Pairing of 103 active spin-½ fermions in momentum shells of a periodic cube: quasi-spin bounds

Above one frozen level, the model keeps five levels at ε = 0, 1, 2, 3, 4 (in model units), with room for 6, 12, 8, 6, 24 time-reversed pairs. Of the 103 spin-½ fermions, one in level 5 stays unpaired (seniority 1), and its fixed energy 4 is left out. With p_j pairs in level j, and S₊ = Σ S_j₊ creating a pair in any state,
H = 2 p₂ + 4 p₃ + 6 p₄ + 8 p₅ − G S₊S₋, G = 0.08.
Bound the lowest energy E in this sector.

Bounds are rounded outwards (lower ones down, upper ones up), and the terms that go into them to the safe side. Gaps come from the printed numbers, unless stated otherwise.

Blocking leaves Ω = 6, 12, 8, 6, 23 places for 51 pairs. The levels are quasi-spins 3, 6, 4, 3, 23/2, with S_j₊S_j₋ = p_j(Ω_j − p_j + 1). The Fermi sea p = (6, 12, 8, 6, 19) gives E ≤ 244 − 0.08·(6·1 + 12·1 + 8·1 + 6·1 + 19·5) = 233.84. The total quasi-spin is ≤ 55/2, so its Casimir gives S₊S₋ ≤ 51·5 = 255 and E ≥ 244 − 0.08·255 = 223.6. The state φ that attains 255 fills each level to 51/55, and has energy (51/55)·276 − 20.4 ≤ 235.53.

Hole pairs as bosons. The full levels have Σ 2ε_jΩ_j = 276, and S₊S₋ = S₋S₊ + 47. Since Ω_j − p_j ≥ S_j₋S_j₊/Ω_j, Cauchy–Schwarz shows that each of the 4 missing pairs takes away at most z, for any z > 8 with G Σ Ω_j/(z − 2ε_j) ≤ 1. At z = 10.817 that sum is 0.08·(6/10.817 + 12/8.817 + 8/6.817 + 6/4.817 + 23/2.817) < 1, so E ≥ 276 − 3.76 − 4·10.817 ≥ 228.97.

Two-level pieces. Write H as a sum of four pieces, each with one step of the spectrum and a share of G, so that E is at least the sum of their minima. With q pairs above level k, a piece is tridiagonal in q, for two quasi-spins that Perron–Frobenius makes maximal.
k | piece | quasi-spins | q | lowest ≥
1 | 2 q − 0.0008 S₊S₋ | 3, 49/2 | 45 to 49 | 89.814
2 | 2 q − 0.016 S₊S₋ | 9, 37/2 | 33 to 37 | 62.797
3 | 2 q − 0.028 S₊S₋ | 13, 29/2 | 25 to 29 | 44.798
4 | 2 q − 0.0352 S₊S₋ | 16, 23/2 | 19 to 23 | 31.866
Piece 1 has diagonal (89.8152, 91.8448, 93.8776, 95.9136, 97.9528) and off-diagonal −0.0008·(√1104, √1410, √1152, √588). Shifted by −89.814, its pivots are 0.00120, 1.44, 4.06, 6.10, 8.1 > 0.
Piece 2 has diagonal (63.072, 65.28, 67.552, 69.888, 72.288) and off-diagonal −0.016·(√2448, √3570, √3456, √2220). Shifted by −62.797, its pivots are 0.275, 0.204, 0.278, 3.91, 9.3 > 0.
Piece 3 has diagonal (45.772, 47.688, 49.716, 51.856, 54.108) and off-diagonal −0.028·(52, √4050, √4032, √2668). Shifted by −44.798, its pivots are 0.974, 0.713, 0.468, 0.299, 2.3 > 0.
Summing all four, E ≥ 229.27.

Cauchy–Schwarz. Here the hole ordering S₊S₋ = S₋S₊ + 47 does better. With weights w = 0.047, 0.117, 0.103, 0.114, 0.619 of sum 1, S₋S₊ ≤ Σ S_j₋S_j₊/w_j, so H ≥ Σ f_j(p_j) − 3.76 with convex f_j:
f₁ = −(0.08/0.047)(p + 1)(6 − p), increments −6.81, −3.40, 0, 3.40, 6.81, 10.21
f₂ = 2 p − (0.08/0.117)(p + 1)(12 − p), increments −4.84, −3.47, −2.10, −0.74, …, 10.21
f₃ = 4 p − (0.08/0.103)(p + 1)(8 − p), increments −0.66, 0.89, 2.45, 4.00, 5.55, 7.11, 8.66, 10.21
f₄ = 6 p − (0.08/0.114)(p + 1)(6 − p), increments 3.19, 4.60, 6.00, 7.40, 8.81, 10.21
f₅ = 8 p − (0.08/0.619)(p + 1)(23 − p), increments 5.29, 5.54, 5.80, 6.06, …, 10.97
The 51 smallest increments end at 10.21 (next: 10.21) and give p = (6, 12, 7, 6, 20), so E ≥ 0 + 24 + 21.786 + 36 + 151.857 − 3.76 ≥ 229.883.

Barta. No off-diagonal element of H is positive, so E is at least the least local energy Hψ/ψ of any ψ > 0. With the amplitude Π x_j^p_j on each placement of the 51 pairs, Hψ/ψ = Σ 2ε_j p_j − G[51 + (Σ p_j/x_j)(Σ (Ω_j − p_j) x_j)]. For x = 1, 0.8151, 0.6302, 0.4453, 0.2604, the five lowest of the 70 fillings p and the highest are
(2, 12, 8, 6, 23): 276 − 0.08·(51 + 131.2163·4) ≥ 229.930
(6, 8, 8, 6, 23): 268 − 0.08·(51 + 130.3089·3.2604) ≥ 229.931
(6, 12, 4, 6, 23): 260 − 0.08·(51 + 128.8691·2.5208) ≥ 229.931
(6, 12, 8, 2, 23): 252 − 0.08·(51 + 126.2336·1.7812) ≥ 229.932
(6, 12, 8, 6, 19): 244 − 0.08·(51 + 119.8553·1.0416) ≥ 229.932
(4, 12, 8, 6, 21): 260 − 0.08·(51 + 125.5358·2.5208) ≥ 230.603
So E ≥ 229.930.

The projected BCS state (S₁₊ + 0.81 S₂₊ + 0.62 S₃₊ + 0.43 S₄₊ + 0.25 S₅₊)⁵¹|blocked⟩/51! has a squared norm of about 3.32×10⁻²⁹, the t⁵¹ coefficient of (1 + t)⁶ (1 + 0.6561 t)¹² (1 + 0.3844 t)⁸ (1 + 0.1849 t)⁶ (1 + 0.0625 t)²³. It has ⟨p⟩ ≈ 5.94, 11.8, 7.80, 5.69, 19.7 and, from unrounded values, Σ 2ε_j⟨p_j⟩ ≤ 246.97045 and ⟨S₊S₋⟩ ≥ 211.32357, so E ≤ 246.97045 − 0.08·211.32357 ≤ 230.0646. Barta's least and greatest local energies Hψ/ψ for a converged ψ > 0 (70 components, 20 ms) give 230.0642 ≤ E ≤ 230.0643, with ⟨p⟩ ≈ 5.94, 11.8, 7.80, 5.69, 19.7. That upper bound is a gain of 3.7757 on the sea, of which this projected state misses 0.0079%.

The column G = 0.08 gives the gap from each lower bound above to 230.0643, as a share of that gain. The other two use their own gains, and retuned, unrounded bounds.
method | G = 0.02 | G = 0.08 | G = 0.32 | time
Casimir | 900% | 171% | 33% | <1 ms
bosons | 105% | 29% | 13% | 0.1 s
two-level pieces | 81% | 21% | 2.0% | 80 ms
Cauchy–Schwarz | 0.36% | 4.8% | 7.5% | 60 ms
Barta | 11% | 3.6% | 0.29% | 30 ms